Energy bounds for the spin-1 Ising–XX chain with bronze-mean bonds

An infinite chain has spins Sₙ of length 1 (ħ = 1). A bond of type A adds SᶻₙSᶻₙ₊₁ to H, and one of type B adds 0.5 (SˣₙSˣₙ₊₁ + SʸₙSʸₙ₊₁). The letters are those of the infinite word that A → AAAB, B → A generates. Bound the ground-state energy per site, e.

Bounds are rounded outwards (lower ones down, upper ones up). Gaps come from the printed bounds.

The word begins AAABAAABAAABAAAABAAABAAA. The letter counts transform by [[3, 1], [1, 0]], with leading eigenvalue (3 + √13)/2, so A and B have frequencies (1 + √13)/6 and (5 − √13)/6. Counting longer words in the substituted ones gives theirs likewise. Share each term equally among the windows of three spins that hold it. H is the sum of the windows' operators, so e is at least the mean of their lowest levels.

bonds | frequency | operator | lowest level
AA | (−2 + √13)/3 | 0.5 Sᶻ₁Sᶻ₂ + 0.5 Sᶻ₂Sᶻ₃ | −1
AB | (5 − √13)/6 | 0.5 Sᶻ₁Sᶻ₂ + 0.25 (Sˣ₂Sˣ₃ + Sʸ₂Sʸ₃) | −√6/4 ≈ −0.6124
BA | (5 − √13)/6 | 0.25 (Sˣ₁Sˣ₂ + Sʸ₁Sʸ₂) + 0.5 Sᶻ₂Sᶻ₃ | −√6/4 ≈ −0.6124

So e ≥ −0.8199.

On four spins equal shares give −0.8119. Shares may depend on the word, if they still add up along the chain. These optimized and rounded ones do better:

bonds | frequency | operator | lowest level
AAA | (−3 + √13)/2 | Sᶻ₂Sᶻ₃ | −1
AAB | (5 − √13)/6 | 0.7 Sᶻ₂Sᶻ₃ + 0.2 (Sˣ₃Sˣ₄ + Sʸ₃Sʸ₄) | −√57/10 ≈ −0.7550
ABA | (5 − √13)/6 | 0.3 Sᶻ₁Sᶻ₂ + 0.1 (Sˣ₂Sˣ₃ + Sʸ₂Sʸ₃) + 0.3 Sᶻ₃Sᶻ₄ | −√38/10 ≈ −0.6164
BAA | (5 − √13)/6 | 0.2 (Sˣ₁Sˣ₂ + Sʸ₁Sʸ₂) + 0.7 Sᶻ₂Sᶻ₃ | −√57/10 ≈ −0.7550

So e ≥ −0.7970.

On five spins equal shares give −0.8079. These optimized and rounded ones do better:

bonds | frequency | operator | lowest level
AAAA | (−7 + 2√13)/3 | 0.5 Sᶻ₂Sᶻ₃ + 0.5 Sᶻ₃Sᶻ₄ | −1
AAAB | (5 − √13)/6 | 0.3 Sᶻ₂Sᶻ₃ + 0.45 Sᶻ₃Sᶻ₄ + 0.1 (Sˣ₄Sˣ₅ + Sʸ₄Sʸ₅) | −(6 + √89)/20 ≈ −0.7717
AABA | (5 − √13)/6 | 0.2 Sᶻ₁Sᶻ₂ + 0.25 Sᶻ₂Sᶻ₃ + 0.15 (Sˣ₃Sˣ₄ + Sʸ₃Sʸ₄) + 0.3 Sᶻ₄Sᶻ₅ | −(4 + √139)/20 ≈ −0.7895
ABAA | (5 − √13)/6 | 0.3 Sᶻ₁Sᶻ₂ + 0.15 (Sˣ₂Sˣ₃ + Sʸ₂Sʸ₃) + 0.25 Sᶻ₃Sᶻ₄ + 0.2 Sᶻ₄Sᶻ₅ | −(4 + √139)/20 ≈ −0.7895
BAAA | (5 − √13)/6 | 0.1 (Sˣ₁Sˣ₂ + Sʸ₁Sʸ₂) + 0.45 Sᶻ₂Sᶻ₃ + 0.3 Sᶻ₃Sᶻ₄ | −(6 + √89)/20 ≈ −0.7717

So e ≥ −0.7961.

From above, cut the chain into blocks in symmetrized ground states, so that cut bonds average to zero. For example, open blocks have ground energies −1.000 for A, −0.707 for B, −3.000 for AAA, −2.225 for AAB and −2.121 for ABA. Optimized cuts give e ≤ −0.468 for blocks of up to 2 spins, −0.697 for 4, −0.767 for 6, −0.776 for 8 and −0.781 for 10. With up to six, the main blocks are AAA (65% of the spins) and AAAA (35%). After 6 substitutions A and B become blocks of 1549 and 469 spins that tile the chain with the frequencies of A and B. On them, matrix-product states of bond dimension 16 have energies of at most −1231.77 and −373.10, so the mean energy over the mean length gives e ≤ −0.79523.

In the optimized lower bounds below, each window may pass to the next any operator on their common spins, which can beat the shares printed above. A gap is the distance to −0.79523, as a fraction of |e| ≈ 0.79523.

spins | words | equal shares | gap | optimized | gap | time
3 | 3 | −0.8199 | 3.1% | −0.8011 | 0.74% | 0.3 s
4 | 4 | −0.8119 | 2.1% | −0.79579 | 0.070% | 0.6 s
5 | 5 | −0.8079 | 1.6% | −0.79579 | 0.070% | 5 s

Hence −0.79579 ≤ e ≤ −0.79523. The lower bound comes from the optimized windows of four spins in this table, by a separate certificate that is not printed.